A local energy with a node for a linear rotor in an axial field

(a) A linear rotor has H = L² + V with V = cos²θ, in units of its rotational constant. E₀ < E₁ < … are its levels among functions of θ alone. Bound the excited level E₁.
(b) As in (a), with V = 4 cos²θ.
(c) As in (a), with V = 16 cos²θ.

Bounds are rounded outwards (lower ones down, upper ones up). Gaps and percentages come from the rounded numbers as printed.

(a) Here ∇²ψ = ψ″ + ψ′ cot θ, with weight sin θ. With c = cos θ ∈ [−1, 1], V = c².

Let ξ = P exp(−∫W dθ) have one node in 0 < θ < π. States that vanish at ξ's node form a subspace of codimension one, on which Barta's argument works on each side, so E₁ ≥ inf U with U = Hξ/ξ = V + div W − W² + (2WP′ − ∇²P)/P and div W = W′ + W cot θ. W is chosen to cancel the pole, and primes mean d/dθ.

Take P = c and W = 0. Then
  2WP′ − ∇²P = 2c
  V + div W − W² = c²
  U = c² + 2
  U − 2 = c² ≥ 0
so E₁ ≥ 2.

Take P = c and W = −(c/5) sin θ. Then
  2WP′ − ∇²P = 12c/5 − 2c³/5 = (12/5 − 2c²/5)c
  V + div W − W² = c⁴/25 + 9c²/25 + 1/5
  U = c⁴/25 − c²/25 + 13/5
  U − 259/100 = c⁴/25 − c²/25 + 1/100 = (1/25)(c² − 1/2)² ≥ 0
so E₁ ≥ 259/100 = 2.59.

Upper bound. The eigenvalues of H on any two-dimensional subspace, its Ritz values, lie above E₀ and E₁ in turn. Take φ = 1 and the orthogonal χ = c. Matrix elements are taken as (g, Hh) = ∫(g′h′ + Vgh). Averaging over the normalized measure, ⟨cⁿ⁺²⟩/⟨cⁿ⟩ = (n + 1)/(n + 3) and odd moments vanish, so ⟨c²⟩ = 1/3 and ⟨c⁴⟩ = 1/5. Then
  (φ, Hφ) = ⟨c²⟩ = 1/3
  (φ, Hχ) = ⟨c³⟩ = 0
  (χ, Hχ) = ⟨c⁴ − c² + 1⟩ = 1/5 − 1/3 + 1 = 13/15
  ‖χ‖² = ⟨c²⟩ = 1/3
The Ritz values solve (E − 1/3)(E − 13/5) = 0, so E₀ ≤ 1/3 < 0.3334 and E₁ ≤ 13/5 = 2.6.

So 2.5900 ≤ E₁ ≤ 2.6000, a gap of 0.44% of the spacing E₁ − E₀ (2.27). Numerically (uncertified) E₁ ≈ 2.59308. On the same scale the lower bounds 2.0000 and 2.5900 miss it by 26% and 0.14%, and the upper by 0.30%.

(b) With c = cos θ ∈ [−1, 1], V = 4c².

Take P = c and W = 0. Then
  2WP′ − ∇²P = 2c
  V + div W − W² = 4c²
  U = 4c² + 2
  U − 2 = 4c² ≥ 0
so E₁ ≥ 2.

Take P = c and W = −(4c/5) sin θ. Then
  2WP′ − ∇²P = 18c/5 − 8c³/5 = (18/5 − 8c²/5)c
  V + div W − W² = 16c⁴/25 + 24c²/25 + 4/5
  U = 16c⁴/25 − 16c²/25 + 22/5
  U − 106/25 = 16c⁴/25 − 16c²/25 + 4/25 = (16/25)(c² − 1/2)² ≥ 0
so E₁ ≥ 106/25 = 4.24.

Upper bound. Take φ = 1 and the orthogonal χ = c. Averaging over the normalized measure, ⟨cⁿ⁺²⟩/⟨cⁿ⟩ = (n + 1)/(n + 3) and odd moments vanish, so ⟨c²⟩ = 1/3 and ⟨c⁴⟩ = 1/5. Then
  (φ, Hφ) = ⟨4c²⟩ = 4/3
  (φ, Hχ) = ⟨4c³⟩ = 0
  (χ, Hχ) = ⟨4c⁴ − c² + 1⟩ = 4/5 − 1/3 + 1 = 22/15
  ‖χ‖² = ⟨c²⟩ = 1/3
The Ritz values solve (E − 4/3)(E − 22/5) = 0, so E₀ ≤ 4/3 < 1.334 and E₁ ≤ 22/5 = 4.4.

So 4.240 ≤ E₁ ≤ 4.400, a gap of 5.1% of the spacing E₁ − E₀ (3.16). Numerically (uncertified) E₁ ≈ 4.2871. On the same scale the lower bounds 2.000 and 4.240 miss it by 72% and 1.5%, and the upper by 3.6%.

(c) With c = cos θ ∈ [−1, 1], V = 16c².

Take P = c and W = −3c sin θ. Then
  2WP′ − ∇²P = 8c − 6c³ = (8 − 6c²)c
  V + div W − W² = 9c⁴ − 2c² + 3
  U = 9c⁴ − 8c² + 11
  U − 83/9 = 9c⁴ − 8c² + 16/9 = 9(c² − 4/9)² ≥ 0
so E₁ ≥ 83/9 > 9.22.

Upper bound. Take φ = 1 and the orthogonal χ = c. Averaging over the normalized measure, ⟨cⁿ⁺²⟩/⟨cⁿ⟩ = (n + 1)/(n + 3) and odd moments vanish, so ⟨c²⟩ = 1/3 and ⟨c⁴⟩ = 1/5. Then
  (φ, Hφ) = ⟨16c²⟩ = 16/3
  (φ, Hχ) = ⟨16c³⟩ = 0
  (χ, Hχ) = ⟨16c⁴ − c² + 1⟩ = 16/5 − 1/3 + 1 = 58/15
  ‖χ‖² = ⟨c²⟩ = 1/3
The Ritz values solve (E − 16/3)(E − 58/5) = 0, so E₀ ≤ 16/3 < 5.34 and E₁ ≤ 58/5 = 11.6.

So 9.22 ≤ E₁ ≤ 11.60, a gap of 36% of the spacing E₁ − E₀ (6.63). Numerically (uncertified) E₁ ≈ 9.806. On the same scale the lower bound misses it by 8.8%, and the upper by 27%.